Onsager's bound for 200 ions in an anisotropic harmonic trap

200 classical point ions move in three dimensions, each of charge q = 1. A pair at distance r has the energy qq′/r, and the trap gives each particle (x² + 16y² + 16z²)/2. Enclose the lowest energy E₀.

Bounds are rounded outwards (lower ones down, upper ones up), and the balanced spring constants down. Gaps come from the printed bounds.

Onsager's idea is to smear each charge over a ball of radius a. By Newton's theorem that can only lower the repulsions, and it adds the self-energy 3q²/(5a). The result is a charged fluid, whose energy is convex in its density, so it can't lie below the fluid's equilibrium.

The fluid. A uniform ellipsoid with charge Q = 200 cancels the trap if its semi-axes have the product 3Q/33 = 200/11 and its depolarizing factors are 1/33, 16/33 and 16/33. The semi-axes X, Y, Z = 10.21968, 1.33383, 1.33383 balance spring constants of 0.99999, 15.99996, 15.99996, just below the true ones, which keeps the bound valid. Its energy is 0.9Q² R_F(X², Y², Z²) = 36000 × 0.268955 ≈ 9682.38, with Carlson's elliptic integral.

Smearing also raises a particle's trap energy by (33/10)qa². The two costs are least at a³ = (1/11)q, when the ball has the fluid's density, and then total 0.9q²/a. So a = 0.4496, and with the unrounded a each particle costs 2.00158. Subtracting 400.32 gives E₀ ≥ 9282.06.

The best of 113 numerical descents gives 9282.06 ≤ E₀ ≤ 9288.76. Smearing adds 8.087 to each of its second moments Σqx², which the table compares with the fluid's.
axis | fluid's edge | farthest particle | fluid's moment | crystal's | smeared crystal's
x | 10.22 | 9.65 | 4178 | 4165 | 4173
y | 1.33 | 1.03 | 71.16 | 63.48 | 71.57
z | 1.33 | 1.02 | 71.16 | 63.22 | 71.31

Overlapping balls account for 14.4% of the gap (uncertified, from unrounded values): 735 pairs within 0.90, the closest at 0.67. The rest is the smeared crystal's energy above the fluid's. Relative to the correlation energy, 393.6, by which the crystal undercuts the 9682.38 of the fluid, the gap is 1.7%. Other shapes, each at its best size, do no better:
smearing | lower bound | gap
hollow spheres | 9262.0 | 6.8%
Gaussian clouds | 9268.4 | 5.2%

By the virial theorem the trap holds a third of E₀, so in any ground state its energy is between 3094.02 and 3096.26.